Bounds on the magnetization of the Hubbard model on a chain with triangles, pentagons and four sites per cell at n = 5/8

Spin-½ electrons move on an infinite one-dimensional lattice with sites A, B, C and D in each cell. Each cell's bonds, with the far end's cell offset in brackets, are of five types:
  α: A–D
  β: B–D, B–D(1)
  γ: C–D
  δ: A–A(1)
  ζ: B–B(1)
Coordination numbers are 3 for A, 4 for B and D, and 1 for C.

  H = −Σ_bonds t T_ij + Σ_sites U d_i,

with T_ij = Σ_σ (c†_iσ c_jσ + h.c.), n_i = n_i↑ + n_i↓ and d_i = n_i↑ n_i↓. Here t = 1 and U = 12. There are n = 5/8 electrons per site, or 5/2 per cell. Let m be twice the total Sᶻ per site, and e(m) the lowest energy per site at that m. How large can m be in a ground state, with and without a field term −b m?

Bounds are rounded outwards (lower ones down, upper ones up), and the lines' intercepts down. Percentages come from the printed numbers, and the percentage of saturation is rounded up.

Lower bounds come from Anderson's argument. In a symmetry-averaged state equivalent terms have equal means, so one cell of H − μ Σ n_i − 2bSᶻ has the same mean as any cluster operator h with the same total coefficient for each type of term. That mean is at least the lowest level of h over all particle numbers, or the sum of these if several clusters share h. The coefficients are optimized on the sites B0 B1 C1 D1 (I) and A0 A1 D1 A2 (II), and then on A0 B0 A1 B1 C1 D1 A2, there with T_ij and S_i·S_j allowed on further pairs (S_i the spin at i), in 3 s a point. Sites are named by position, so B1 is site B of cell 1. Upper bounds are from matrix-product states of bond dimension up to 56. The gap between the two is given relative to the energy 0.847 that the lowest trial state gains over uncorrelated sites, filled at random so as to minimize just the on-site terms. These have energy 0.

At m = 1/8, with sites numbered from 1 as listed, the coefficients on four sites, at μ = 0.27 and b = 0, round to
  h on I = −2(T_14 + T_24)/2 − T_34 − T_12 + 12(d_1 + d_2)/2 + 12 d_3 + 8.93 d_4 − 0.27(n_1 + n_2)/2 − 0.27 n_3 − 0.16 n_4 + 0.01 Sᶻ_4.
  h on II = −T_23 − (T_12 + T_24)/2 + 2.87(d_1 + d_4)/2 + 9.13 d_2 + 3.07 d_3 − 0.21(n_1 + n_4)/2 − 0.06 n_2 − 0.11 n_3 − 0.01 Sᶻ_3.
With 0, 1, 2, … electrons the lowest levels are about 0.00, −2.33, −3.646, −3.646, −1.91, 3.38, 10.21, 19.47, 31.53 on I; 0.00, −1.31, −1.815, −1.814, −1.38, −0.09, 1.41, 5.02, 14.31 on II. The proved minima give e ≥ [−3.6458 − 1.8149 + 0.27 × 2.5]/4 ≥ −1.197.

At m = 1/2, the coefficients on four sites, at μ = −0.17 and b = 0.9, round to
  h on I = −2(T_14 + T_24)/2 − T_34 − T_12 + 12(d_1 + d_2)/2 + 12 d_3 + 9.74 d_4 + 0.17(n_1 + n_2)/2 + 0.17 n_3 + 0.09 n_4 − 1.8(Sᶻ_1 + Sᶻ_2)/2 − 1.8 Sᶻ_3 − 1.63 Sᶻ_4.
  h on II = −T_23 − (T_12 + T_24)/2 + 0.97(d_1 + d_4)/2 + 11.03 d_2 + 2.26 d_3 + 0.35(n_1 + n_4)/2 − 0.18 n_2 + 0.08 n_3 − 0.71(Sᶻ_1 + Sᶻ_4)/2 − 1.09 Sᶻ_2 − 0.17 Sᶻ_3.
The levels are about 0.00, −2.71, −3.648, −3.650, −2.19, 2.98, 10.51, 21.14, 34.60 on I; 0.00, −1.641, −1.645, −1.647, −1.28, −0.46, 0.50, 3.21, 14.76 on II. The proved minima give e ≥ [−3.6500 − 1.6471 − 0.17 × 2.5 + 0.9 × 2]/4 ≥ −0.981. A separate certificate, not shown, has less rounded coefficients, and its own minima over all particle numbers give −0.980.

The table's other lower bounds, including all those on 7 sites, come from separate certificates that are not shown. Unless stated otherwise, what follows uses the better lower bound in each row. Full polarization is m = 5/8. Each certificate holds at every m, as a line of slope b below e(m).
m | lower bound, 4 sites | lower bound, 7 sites | upper bound | gap | the better bound's line
0 | −1.197 | −1.052 | −0.847 | 24% | −1.052
1/8 | −1.197 | −1.051 | −0.837 | 25% | −1.07 + 0.15m
1/4 | −1.154 | −1.029 | −0.825 | 24% | −1.084 + 0.218m
3/8 | −1.073 | −0.986 | −0.815 | 20% | −1.199 + 0.567m
1/2 | −0.980 | −0.906 | −0.770 | 16% | −1.269 + 0.725m
5/8 | −0.832 | −0.777 | −0.687 | 11% | –
At full polarization any large enough b will do, so no line is listed.

Without a field, no line may lie above a trial energy at the ground state's m. Here the state with m = 0 reaches −0.847, so m ≤ (−0.847 + 1.269)/0.725 ≤ 0.59. That is 95% of saturation at most. By convexity and spin reversal e(0) is the minimum, so full polarization costs at least −0.777 + 0.847 = 0.07 and at most −0.687 + 1.052 = 0.365 per site. To beat the state with m = 3/8, saturation needs b ≥ (−0.777 + 0.815)/0.25 ≥ 0.152.

In a field, m minimizes e − bm. A line a + sm and a trial value Φ of e − bm then require a + (s − b)m ≤ Φ.
  At b = 0.6 the state with m = 1/2 reaches −1.070, so m ≥ (−1.070 + 1.052)/(0 − 0.6) ≥ 0.03.
  At b = 0.1, 0.3 or 0.4 the table's lines give no useful limit on m.

Convexity also brackets the field that holds a given m between chords (lower limits under 0.01 are left out):
  m = 1/8: b ≤ (−0.687 + 1.051)/0.5 ≤ 0.73
  m = 1/4: b ≤ (−0.687 + 1.029)/0.375 ≤ 0.92
  m = 3/8: b ≤ (−0.687 + 0.986)/0.25 ≤ 1.20
  m = 1/2: b ≤ (−0.687 + 0.906)/0.125 ≤ 1.76